Sum-rule bounds on the π polarizability of OHCHCHBH₂

C₂H₅BO is the planar all-trans zigzag OH–CH–CH–BH₂, numbered 1 to 4 in that order. Its chain bonds lie in the yz plane at ±30° to +y, with the even atoms towards +z, and all its angles are 120°, with the zigzag continued by the H on O1. It has O1–C2 = 1.33, C2–C3 = 1.36, C3–B4 = 1.52, O–H = 0.97, C–H = 1.09 and B–H = 1.19 Å. Ĥ is the Coulomb Hamiltonian of 4 π electrons (26 more are frozen) in 4 orbitals: π₁² π₂² of Hartree–Fock (RHF) in cc-pVDZ, and the 2 virtual π combinations closest to the STO-3G space. Its rounded integrals define a finite-basis problem, not the continuum one. Energies are in Eh, with totals counted from E(RHF) = −178.169 Eh. The Fock levels are π₁ −0.596 (78% on O1), π₂ −0.349 (53% on C3), π₃ 0.182 (53% on B4) and π₄ 0.379 (40% on C3). Percentages are uncertified weights of orbitals on atoms and, below, of vectors in excitations i → a of the RHF determinant (only the largest are listed).

ψ is the lowest of 20 ¹A′ states (in Cs). An excited state n, at ω above it, has strength s = |⟨n|Y|ψ⟩|², where Y sums the electrons' coordinates. Bound α_yy = 2Σs/ω, and likewise α_zz, in atomic units, from the sums m_k = Σsωᵏ, which are expectation values in ψ, and a sharp floor under ω. Bounds are rounded outwards. Widths are taken from the printed bounds; other table entries, intermediate steps and diagnostics use unrounded values.

Y takes ψ into 19 excited ¹A′ states, as 91% π₂ → π₃. The lowest (91% π₂ → π₃) has ω ≥ Δ = 0.310. Both ψ and Δ come from an untimed diagonalization, and are then verified. The sums are m₀ = 3.70089, m₁ = 1.20838, m₂ = 0.412564 and m₃ = 0.153243. Putting every ω at Δ gives Unsöld's α_yy ≤ 2m₀/Δ = 7.4018/0.310 ≈ 23.9. The mean is a₁ = m₁/m₀ = 0.32651, so by convexity α_yy ≥ 7.4018/0.32651 ≈ 22.66. With the variance b₁² = m₂/m₀ − a₁² ≈ 0.00487, the worst case is a 2×2 matrix with elements a₁, b₁ and a* that has one level at Δ. That needs a* = 0.310 + 0.00487/(0.32651 − 0.310) ≈ 0.605, so α_yy ≤ 7.4018/(0.32651 − 0.00487/0.6048) ≈ 23.25. From m₃ the true element is a₂ ≈ 0.7024, and 7.4018/(0.32651 − 0.00487/0.7024) > 23.160 is a lower bound again. In general the sums through m_2k fix k Lanczos steps, and α_yy = 2m₀/(a₁ − b₁²/(a₂ − b₂²/…)). As the derivatives of 1/ω alternate in sign, this is too low when cut off after a_k (Gauss), and too high when closed by the a* that puts a pole at Δ (Radau):
k | a_k | b_k | a* | α_yy ≥ | ≤ | width/middle
1 | 0.3265 | 0.06977 | 0.6048 | 22.66 | 23.25 | 2.6%
2 | 0.7024 | 0.2395 | 0.8973 | 23.160 | 23.212 | 0.22%
3 | 1.187 | 0.4143 | 0.9029 | 23.1979 | 23.2058 | 0.034%
4 | 1.360 | 0.4612 | 0.7751 | 23.2027 | 23.2043 | 0.0069%

The 4 steps take 0.5 ms. At k = 2, Gauss puts the rounded strengths 3.585 at 0.314 and 0.116 at 0.715, and Radau 3.474 at 0.310, 0.216 at 0.556 and 0.011 at 1.061. The uncertified spectrum's main lines are 3.48 at 0.310 (91% π₂ → π₃), 0.0638 at 0.467 (75% π₂ → π₄) and 0.0691 at 0.524 (86% π₁ → π₃). Radau's pole at Δ gives 97% of its bound, and the real level 97% of α_yy. The upper side has 15% of the unrounded slack. The oscillator strengths sum to 2m₁ = 2.42, against 4 active electrons.

Z takes ψ into 19 excited ¹A′ states, as 63% π₂ → π₄, 18% π₁ → π₄ and 17% π₁ → π₃. The lowest (91% π₂ → π₃) has ω ≥ Δ = 0.310. Here m₀ = 0.7757, so α_zz ≤ 1.551/0.310 ≈ 5.01, and then:
k | a_k | b_k | a* | α_zz ≥ | ≤ | width/middle
1 | 0.5452 | 0.1015 | 0.3538 | 2.84 | 3.01 | 5.8%
2 | 0.7560 | 0.3051 | 0.5415 | 2.918 | 2.941 | 0.79%
3 | 1.361 | 0.3726 | 0.4794 | 2.9258 | 2.9282 | 0.082%

By each table's last row, the difference α_yy − α_zz lies in [20.2745, 20.2785], and its sign is settled at k = 1. At a frequency ν < 0.310, 2/ω becomes 1/(ω − ν) + 1/(ω + ν). At k = 4, the ν² coefficient of α_yy lies in [235.11, 235.30], and α_yy(ν) in:
ν | k = 1 | k = 2 | k = 4
0.093 | [24.67, 25.50] | [25.362, 25.451] | [25.4349, 25.4386]
0.19 | [34.2, 37.0] | [36.37, 36.80] | [36.717, 36.752]
0.28 | [85.6, 123.6] | [111, 123] | [120.2, 122.2]

Changing C3–B4 from 1.52 Å, with new orbitals:
C3–B4 | Δ | m₀ | a₁ | b₁ | α_yy at k = 1 | at k = 4
1.30 Å | 0.306 | 3.992 | 0.3185 | 0.0639 | [25.06, 25.59] | [25.5279, 25.5299]
1.70 Å | 0.313 | 3.368 | 0.3430 | 0.0782 | [19.63, 20.34] | [20.2835, 20.2854]
1.80 Å | 0.314 | 3.176 | 0.3544 | 0.0808 | [17.92, 18.65] | [18.5862, 18.5883]

So α_yy falls at each step from 1.30 Å to 1.80 Å.